Lattice gas on the strained honeycomb lattice, with a hard core, V₂, V₃, V₄ and V₄′

The infinite strained honeycomb lattice has sites (0,0), (0,2), repeated with periods (1,3) and (−1,3), with metric R² = 4x² + y². Each site has an occupation n = 0 or 1, and H = Σ V nᵢnⱼ, counting each pair once, with couplings labelled by symmetry class. No two particles may form a pair of class 1.

class | R² | example | pairs per site
1 | 4 | (0,0) to (0,2) | 1/2
2 | 5 | (1,−1) to (0,0) | 1
3 | 13 | (0,0) to (1,3) | 2
4 | 16 | (0,0) to (2,0) | 1
4′ | 16 | (0,−4) to (0,0) | 1/2

Bound the least energy per site E₀ at each density θ from 0 to close packing, for (V₂, V₃, V₄, V₄′) = (6, 6, −1, −2), (10, 5, −3, 1), (3, 1, 1, 1) and (8, 5, 4, 2).

With spatial averages θ = ⟨n⟩ and P = ⟨nᵢnⱼ⟩, the energy per site is E = V₂P₂ + 2V₃P₃ + V₄P₄ + (1/2)V₄′P₄′. An inequality that holds in every state of a small cluster can be averaged over all the cluster's symmetry images. That makes it a linear constraint on these moments in any configuration, periodic or not. Below, a, b, c, … are the values on a cluster's sites, in order, and brackets give the classes of their pairs. Coexisting domains of two structures attain the chord between their points (θ, E). Kanamori's method proves a chord to be E₀ by writing E minus the chord as a sum of nonnegative terms.

For (6, 6, −1, −2), E = 6P₂ + 12P₃ − P₄ − P₄′. A search of periodic cells suggests these structures, with moments (θ, P₂, P₃, P₄, P₄′):
I: the empty lattice; (0, 0, 0, 0, 0); E = 0
II: particles only where y ≡ 0, 5 mod 9 (6-site cell); (1/3, 0, 0, 1/3, 1/3); E = −2/3
III: particles only where y ≡ 0, 5 mod 6 (4-site cell); (1/2, 1/2, 0, 1/2, 0); E = 5/2

On the pair a (0,0), b (2,0) [in class 4], L₁ = ⟨b(1−a)⟩ = θ − P₄ ≥ 0.
On the triangle a (1,−1), b (0,0), c (1,3) [ab in class 2; bc in 3; ac in 4′], the integer N = b+c−a has ⟨N⟩ = θ and ⟨N²⟩ = 3θ − 2P₂ + 2P₃ − 2P₄′, so N(N−1) ≥ 0 gives L₂ = θ − P₂ + P₃ − P₄′ ≥ 0.
Chord I–II is exact, as E + 2θ = L₁ + L₂ + 7P₂ + 11P₃ ≥ 0.
On (1,−1), (0,0), (0,2) [bc excluded; ab in 2; ac in 3], (a+b+c−1)(a+b+c−2) ≥ 0 gives L₃ = 1 − 3θ + P₂ + P₃ ≥ 0.
Chord II–III is exact, as E − (19θ − 7) = L₁ + L₂ + 7L₃ + 4P₃ ≥ 0.
On (0,0), (0,2) [excluded], L₄ = ⟨(1−a)(1−b)⟩ = 1 − 2θ ≥ 0.
Also 1/2 − θ = (1/2)L₄, so III is close-packed.

So at chemical potential μ the ground state has θ = 1/3 for −2 < μ < 19. A linear program at fixed θ also bounds E₀, starting from the range that the one-site moment leaves each term alone (Fréchet's inequalities). The table gives its bound at the θ of II and III as larger clusters are admitted, and the worst gap there, relative to |E| = 5/2 of III.

θ | 1/3 | 1/2 | gap
each term alone (Fréchet) | −2/3 | −1 | 140%
plus L on ≤ 2 sites | −2/3 | −1 | 140%
plus L on ≤ 3 sites | −2/3 | 5/2 | 0

For (10, 5, −3, 1), E = 10P₂ + 10P₃ − 3P₄ + (1/2)P₄′. The candidates are:
I: θ = 0, E = 0
IV: particles only where y ≡ 2 mod 6 (4-site cell); (1/4, 0, 0, 1/4, 0); E = −3/4
II: θ = 1/3, E = −5/6
V: particles only where y ≡ 0 mod 3 (2-site cell); (1/2, 0, 1/2, 1/2, 0); E = 7/2

Chord I–IV is exact, as E + 3θ = 3L₁ + 10P₂ + 10P₃ + (1/2)P₄′ ≥ 0.
On a (1,−1), b (0,0), c (0,2), d (1,3) [bc excluded; ab, cd in 2; ac, bd in 3; ad in 4′], N = a+b+c+d has ⟨N⟩ = 4θ and ⟨N²⟩ = 4θ + 4P₂ + 4P₃ + 2P₄′, so (N−1)(N−2) ≥ 0 gives L₅ = 1 − 4θ + 2P₂ + 2P₃ + P₄′ ≥ 0.
Chord IV–II is exact, as E − (−θ − 1/2) = 3L₁ + (1/2)L₅ + 9P₂ + 9P₃ ≥ 0.
Chord II–V is exact, as E − (26θ − 19/2) = 3L₁ + 9L₃ + (1/2)L₅ ≥ 0.
So θ = 1/4 for −3 < μ < −1 and θ = 1/3 for −1 < μ < 26. At θ = 1/2 the linear program's bound, with Fréchet's inequalities always kept, drops from 7/2 to 5/4 without L₃. No other single L matters there.

For (3, 1, 1, 1), E = 3P₂ + 2P₃ + P₄ + (1/2)P₄′. The candidates are:
I: θ = 0, E = 0
VI: particles only where 3x + 2y ≡ 0, 10 mod 12 (8-site cell); (1/4, 0, 0, 0, 0); E = 0
VII: particles only where 3x − y ≡ 0, 1 mod 9 (6-site cell); (1/3, 0, 1/6, 0, 0); E = 1/3
VIII: particles only where 3x + 2y ≡ 0, 1, 3, 10 mod 12 (8-site cell); (1/2, 1/4, 1/4, 0, 0); E = 5/4

Chord I–VI is exact, as E = 3P₂ + 2P₃ + P₄ + (1/2)P₄′ ≥ 0.
On a (−1,−1), b (1,−1), c (0,0), d (0,2) [cd excluded; ac, bc in 2; ad, bd in 3; ab in 4], N = a+b+c+d has ⟨N⟩ = 4θ and ⟨N²⟩ = 4θ + 4P₂ + 4P₃ + 2P₄, so (N−1)(N−2) ≥ 0 gives L₆ = 1 − 4θ + 2P₂ + 2P₃ + P₄ ≥ 0.
Chord VI–VII is exact, as E − (4θ − 1) = (1/2)L₅ + (1/2)L₆ + P₂ + (1/2)P₄ ≥ 0.
On (1,−1), (0,0), (2,0) [ab, ac in 2; bc in 4], (a+b+c−1)(a+b+c−2) ≥ 0 gives L₇ = 1 − 3θ + 2P₂ + P₄ ≥ 0.
Chord VII–VIII is exact, as E − ((11/2)θ − 3/2) = (1/2)L₅ + (1/2)L₆ + (1/2)L₇ ≥ 0.
So θ = 1/4 for 0 < μ < 4 and θ = 1/3 for 4 < μ < 11/2. At θ = 1/2 the linear program's bound drops from 5/4 to 1 without L₇. No other single L matters there.

For (8, 5, 4, 2), E = 8P₂ + 10P₃ + 4P₄ + P₄′. The candidates are:
I: θ = 0, E = 0
VI: θ = 1/4, E = 0
IX: particles only where x − y ≡ 0 mod 3 (6-site cell); (1/3, 1/6, 0, 0, 0); E = 4/3
VIII: θ = 1/2, E = 9/2

Chord I–VI is exact, as E = 8P₂ + 10P₃ + 4P₄ + P₄′ ≥ 0.
Chord VI–IX is exact, as E − (16θ − 4) = L₅ + 3L₆ + 2P₃ + P₄ ≥ 0.
On (0,0), (2,0), (1,3) [ac, bc in 3; ab in 4], (a+b+c−1)(a+b+c−2) ≥ 0 gives L₈ = 1 − 3θ + 2P₃ + P₄ ≥ 0.
Chord IX–VIII is exact, as E − (19θ − 5) = L₅ + 3L₆ + L₈ ≥ 0.
So θ = 1/4 for 0 < μ < 16 and θ = 1/3 for 16 < μ < 19. At θ = 1/2 the linear program's bound drops from 9/2 to 4 without L₈. No other single L matters there.

The searches whose results were kept took 0.4 s.